A ground-state bootstrap for a spin-½ chain with XIZ, XYY, ZYY and ZZX terms

Each site n ∈ ℤ has a spin ½, with Pauli matrices Xₙ, Yₙ, Zₙ, and

H = Σₙ [−XₙZₙ₊₂ + XₙYₙ₊₁Yₙ₊₂ − ZₙYₙ₊₁Yₙ₊₂ − 2 ZₙZₙ₊₁Xₙ₊₂].

Without a trial state, bound ⟨ZₙYₙ₊₁Yₙ₊₂⟩ and the energy per site, e, in every translation-invariant ground state.

Bounds are rounded outwards (lower ones down, upper ones up). Widths and percentages come from the printed bounds.

A ground state is stationary and no local operator A can lower its energy, so ⟨[H, A]⟩ = 0 and ⟨A†[H, A]⟩ ≥ 0. Here

[H, Xₙ] = 2i(−Xₙ₋₂Yₙ − Xₙ₋₂Yₙ₋₁Zₙ + Zₙ₋₂Yₙ₋₁Zₙ − Xₙ₋₁ZₙYₙ₊₁ − 2Zₙ₋₁YₙXₙ₊₁ + Zₙ₋₁ZₙYₙ₊₁ − YₙYₙ₊₁Yₙ₊₂ − 2YₙZₙ₊₁Xₙ₊₂),
[H, Yₙ] = 2i(Xₙ₋₂Xₙ − ZₙZₙ₊₂ − 2Zₙ₋₂Zₙ₋₁Zₙ + 2Zₙ₋₁XₙXₙ₊₁ + XₙYₙ₊₁Yₙ₊₂ + 2XₙZₙ₊₁Xₙ₊₂ + ZₙYₙ₊₁Yₙ₊₂),
[H, Zₙ] = 2i(YₙZₙ₊₂ + Xₙ₋₂Yₙ₋₁Xₙ − Zₙ₋₂Yₙ₋₁Xₙ + 2Zₙ₋₂Zₙ₋₁Yₙ + Xₙ₋₁XₙYₙ₊₁ − Zₙ₋₁XₙYₙ₊₁ − YₙYₙ₊₁Yₙ₊₂).

A semidefinite program over locally translation-invariant density matrices on four spins gives only ⟨ZₙYₙ₊₁Yₙ₊₂⟩ ≥ −0.708. Each line adds one equation, or the real part of one inequality, rescaled and with its strings translated to the origin. It was picked for its gain and brevity, from up to 12 violated ones tried at that step. Its value at the previous optimum and the program's new bound follow.
- A = X₁Y₂: ⟨3X₁Z₃ − 3X₁Y₂Y₃ + 4Z₁Y₂Y₃ + 2Z₁Z₂X₃⟩ ≥ 0 (was −2.83), and now ⟨ZₙYₙ₊₁Yₙ₊₂⟩ ≥ −0.661.
- A = Y₁: ⟨X₁X₃ − Z₁Z₃ + X₁Y₂Y₃ + 2X₁Z₂X₃ + 2Z₁X₂X₃ + Z₁Y₂Y₃ − 2Z₁Z₂Z₃⟩ = 0 (was −1.05), and now ⟨ZₙYₙ₊₁Yₙ₊₂⟩ ≥ −0.639.
- A = X₁ + Z₂: ⟨2X₁Z₃ − 5X₁Y₂Y₃ − 2X₁Z₂X₃ − 2Y₁X₂Y₃ + 9Z₁Y₂Y₃ + 8Z₁Z₂X₃⟩ ≥ 0 (was −1.96), and now ⟨ZₙYₙ₊₁Yₙ₊₂⟩ ≥ −0.630.
- A = X₁ − 3iX₁Y₂: ⟨3X₁X₃ + 28X₁Z₃ − 3Z₁Z₃ − 26X₁Y₂Y₃ + 6X₁Z₂X₃ − 6Z₁X₂X₃ + 42Z₁Y₂Y₃ + 22Z₁Z₂X₃ + 6Z₁Z₂Z₃⟩ ≥ 0 (was −1.71), and now ⟨ZₙYₙ₊₁Yₙ₊₂⟩ ≥ −0.624.

Starting afresh from e ≤ 2.528:
- A = Y₁Z₂ − 3Z₁Y₂: ⟨3X₁Z₂ − 15X₁Z₃ + 3X₁Z₄ + 19X₁Y₂Y₃ + 3X₁Z₂Z₃ − 6Y₁Y₂X₃ − 14Z₁Y₂Y₃ − 38Z₁Z₂X₃ − 3Z₁Z₂Z₃ + 6Z₁Z₂X₄ − 3X₁Y₃Y₄⟩ ≤ 0 (was 56.80), and now e ≤ 0.762.
- A = 3Y₁Z₂ + Z₁Y₂: ⟨3X₁Z₂ + 15X₁Z₃ + 3X₁Z₄ − 11X₁Y₂Y₃ + 3X₁Z₂Z₃ − 6Y₁Y₂X₃ + 6Z₁Y₂Y₃ + 22Z₁Z₂X₃ − 3Z₁Z₂Z₃ + 6Z₁Z₂X₄ − 3X₁Y₃Y₄⟩ ≥ 0 (was −21.79), and now e ≤ 0.235.
- A = 2X₁ + Z₂: ⟨5X₁Z₃ − 11X₁Y₂Y₃ − 4X₁Z₂X₃ − 4Y₁X₂Y₃ + 22Z₁Y₂Y₃ + 22Z₁Z₂X₃⟩ ≥ 0 (was −11.90), and now e ≤ 0.145.
The short conditions tried left ⟨ZₙYₙ₊₁Yₙ₊₂⟩ ≤ 0.708 almost or wholly unchanged.

The state may be averaged over complex conjugation and over the Pauli strings that commute with H, which settles many equations. With the remaining ones that fit the window (for single strings A within it), and the inequalities of all A on k adjacent spins, the bounds are as follows. Widths are those of e, relative to the estimate |e| ≈ 1.90524 from the trial state below.

spins | k | equations | ⟨ZₙYₙ₊₁Yₙ₊₂⟩ | e | width / |e| | time
3 | 1 | 1 | −0.962 to 1 | −3.161 to 0.309 | 182% | 0.07 s
4 | 2 | 5 | −0.575 to 0.698 | −2.529 to 0.001 | 133% | 0.1 s
5 | 3 | 22 | −0.282 to 0.536 | −2.0791 to −0.913 | 61% | 1 s
6 | 3 | 92 | −0.225 to 0.500 | −2.011 to −0.920 | 57% | 21 s

A matrix-product state of bond dimension 32 has ⟨ZₙYₙ₊₁Yₙ₊₂⟩ = 0.2392 and proves e ≤ −1.90524. On five spins:

conditions | ⟨ZₙYₙ₊₁Yₙ₊₂⟩
equations only | −0.575 to 0.576
equations, k = 1 | −0.538 to 0.576
equations, k = 2 | −0.472 to 0.571
equations, k = 3 | −0.282 to 0.536
e ≤ −1.90524 only | 0.003 to 0.532
equations, k = 3, e ≤ −1.90524 | 0.030 to 0.485

The interval from commutators, of width 0.818, is 1.5 times wider than the one from the trial energy, of width 0.529. On five spins positivity alone gives e ≥ −2.0878, and commutators raise that to −2.0791, closing about 5% of its gap to −1.90524. Without a trial state, the best bounds are −0.225 ≤ ⟨ZₙYₙ₊₁Yₙ₊₂⟩ ≤ 0.500 and −2.011 ≤ e ≤ −0.920. They come from the first table's row for six spins. The programs' certificates are not printed.